Building a superpotential for a harmonic trap with a Gaussian dimple, one function at a time

In the continuum in three dimensions, H = −½∇² + V(r) (ħ = 1, unit mass), with V(r) = r²/2 − 5e^(−8r²). Bound the lowest level E with ℓ = 0 and with ℓ = 1 by factorizing H. Errors are relative to the kinetic energy.

Bounds are rounded outwards (lower ones down, upper ones up). Errors come from the printed numbers, unless stated otherwise.

For ℓ = 0 and any φ(r), let A = d/dr − 1/r + φ. On reduced radial functions H = ½A†A + L, where L = V + ½(φ′ + 2φ/r − φ²), so E ≥ inf L (Barta), as A†A ≥ 0. If the solution of Au = 0 has a finite norm and energy, it gives the upper bound ⟨L⟩. Maximizing inf L is a convex problem. Of 33 candidate terms, each step adds the one that does best and can be rounded and proved in interval arithmetic, with near ties going to the shorter formula. A few of the others, picked by rank, are compared with it, using unrounded and uncertified optima. The tables give each step's bounds, L at a few radii, and the time to round and prove the lower bound. Errors are measured from the middle of the node count's interval.

1. Alone, √(1 + r) leaves an error of 24%. Using r/√(0.04 + r²) instead would make it 1.1 times as large, and using a constant instead would make it 1.2 times as large. With φ = 1.01√(1 + r), L = −0.51005 − 0.51005r + 0.5r² + 1.01√(1 + r)/r + 0.2525/√(1 + r) − 5e^(−8r²) ≥ 1.008, tightest at r ≈ 0.30 and 1.2. Here u = r exp(−101(1 + r)^(3/2)/150).
2. Adding r e^(−4r²) removes 25% of the error. That gain would be 43% as large with r e^(−5r), 2.4% with √r and under 1% with 1/r. With φ = 0.9√(1 + r) + 0.7r e^(−4r²), L = −0.405 − 0.405r + 0.5r² + 0.9√(1 + r)/r + 0.225/√(1 + r) − 0.63r√(1 + r)e^(−4r²) + 1.05e^(−4r²) − 2.8r²e^(−4r²) − 5e^(−8r²) − 0.245r²e^(−8r²) ≥ 1.068, tightest at r ≈ 0.33 and 1.1. Here u = r exp(0.0875e^(−4r²) − 0.6(1 + r)^(3/2)).
3. Adding a constant removes 78% of the error. That gain would be about as large with √(5 + r), 97% with r/√(25 + r²) and under 1% with 1/r. With φ = 2.4√(1 + r) + 1.91r e^(−4r²) − 2.114, L = −2.114/r − 5.114498 − 2.88r + 0.5r² + 2.4√(1 + r)/r + 5.0736√(1 + r) + 0.6/√(1 + r) − 4.584r√(1 + r)e^(−4r²) + 2.865e^(−4r²) + 4.03774r e^(−4r²) − 7.64r²e^(−4r²) − 5e^(−8r²) − 1.82405r²e^(−8r²) ≥ 1.207, tightest at r ≈ 0.29, 0.72 and 1.6.

A validated node count gives 1.247130 < E < 1.247131, with a kinetic energy near 0.988.
step | lower | error | upper | error | L(0.1) | L(0.5) | L(0.94) | L(1.5) | L(2) | time
1 | 1.008 | 24% | 1.267 | 2.0% | 5.662 | 1.363 | 1.126 | 1.074 | 1.490 | 10 ms
2 | 1.068 | 18% | 1.292 | 4.5% | 5.514 | 1.208 | 1.081 | 1.203 | 1.694 | 30 ms
3 | 1.207 | 4.1% | 1.24807 | 0.095% | 2.500 | 1.248 | 1.241 | 1.210 | 1.281 | 50 ms

Refitting without one term multiplies the final unrounded error by 7.2 (√(1 + r)), 5.9 (r e^(−4r²)) and 4.5 (a constant). At step 3 the dual optimum (uncertified), the lowest-energy distribution that these terms can't rule out, puts probabilities 0.144, 0.480 and 0.376 at r ≈ 0.296, 0.732 and 1.58. Its ⟨r⟩ ≈ 0.988 and ⟨V⟩ ≈ 0.214 compare with the true 0.990 and 0.259.

For ℓ = 1, L = V + ½(φ′ + 4φ/r − φ²).

1. Alone, √r leaves an error of 19%. Using √(0.5 + r) instead would make it 1.3 times as large, and using r/√(0.25 + r²) instead would make it 1.9 times as large. With φ = 1.3√r, L = 2.925/√r − 0.845r + 0.5r² − 5e^(−8r²) ≥ 2.24, tightest at r ≈ 1.6. Here u = r² exp(−13r^(3/2)/15).
2. Adding r/√(1 + r²) removes 76% of the error. That gain would be 82% as large with r e^(−0.25r²). With φ = 3.6√r − 3.4r/√(1 + r²), L = 8.1/√r − 6.48r + 0.5r² − 8.5/√(1 + r²) + 12.24r^(3/2)/√(1 + r²) − 5.78r²/(1 + r²) + 1.7r²/(1 + r²)^(3/2) − 5e^(−8r²) ≥ 2.421, tightest at r ≈ 1.3 and 2.6. Here u = r² exp(3.4√(1 + r²) − 2.4r^(3/2)).
3. Adding r e^(−2r) removes 75% of the error. That gain would be 99.8% as large with r/(1 + r²). With φ = 3.26√r − 2.856r/√(1 + r²) − 1.11r e^(−2r), φ′ = 1.63/√r − 2.856/(1 + r²)^(3/2) + 1.11(2r − 1)e^(−2r) and L ≥ 2.463, tightest at r ≈ 1.1 and 2.1.

A validated node count gives 2.477217 < E < 2.477218, with a kinetic energy near 1.28.
step | lower | error | upper | error | L(0.4) | L(0.98) | L(1.5) | L(2) | L(3) | time
1 | 2.24 | 19% | 2.504 | 2.1% | 2.98 | 2.60 | 2.25 | 2.38 | 3.65 | 9 ms
2 | 2.421 | 4.4% | 2.4820 | 0.37% | 3.308 | 2.483 | 2.428 | 2.433 | 2.443 | 30 ms
3 | 2.463 | 1.1% | 2.47739 | 0.013% | 2.472 | 2.472 | 2.471 | 2.464 | 2.596 | 60 ms

At step 2 the dual optimum (uncertified), the lowest-energy distribution that these terms can't rule out, puts probabilities 0.88 and 0.12 at r ≈ 1.29 and 2.62. Its ⟨r⟩ ≈ 1.45 and ⟨V⟩ ≈ 1.14 compare with the true 1.49 and 1.20.

These factorizations alone put the excitation energy between 1.214 and 1.271.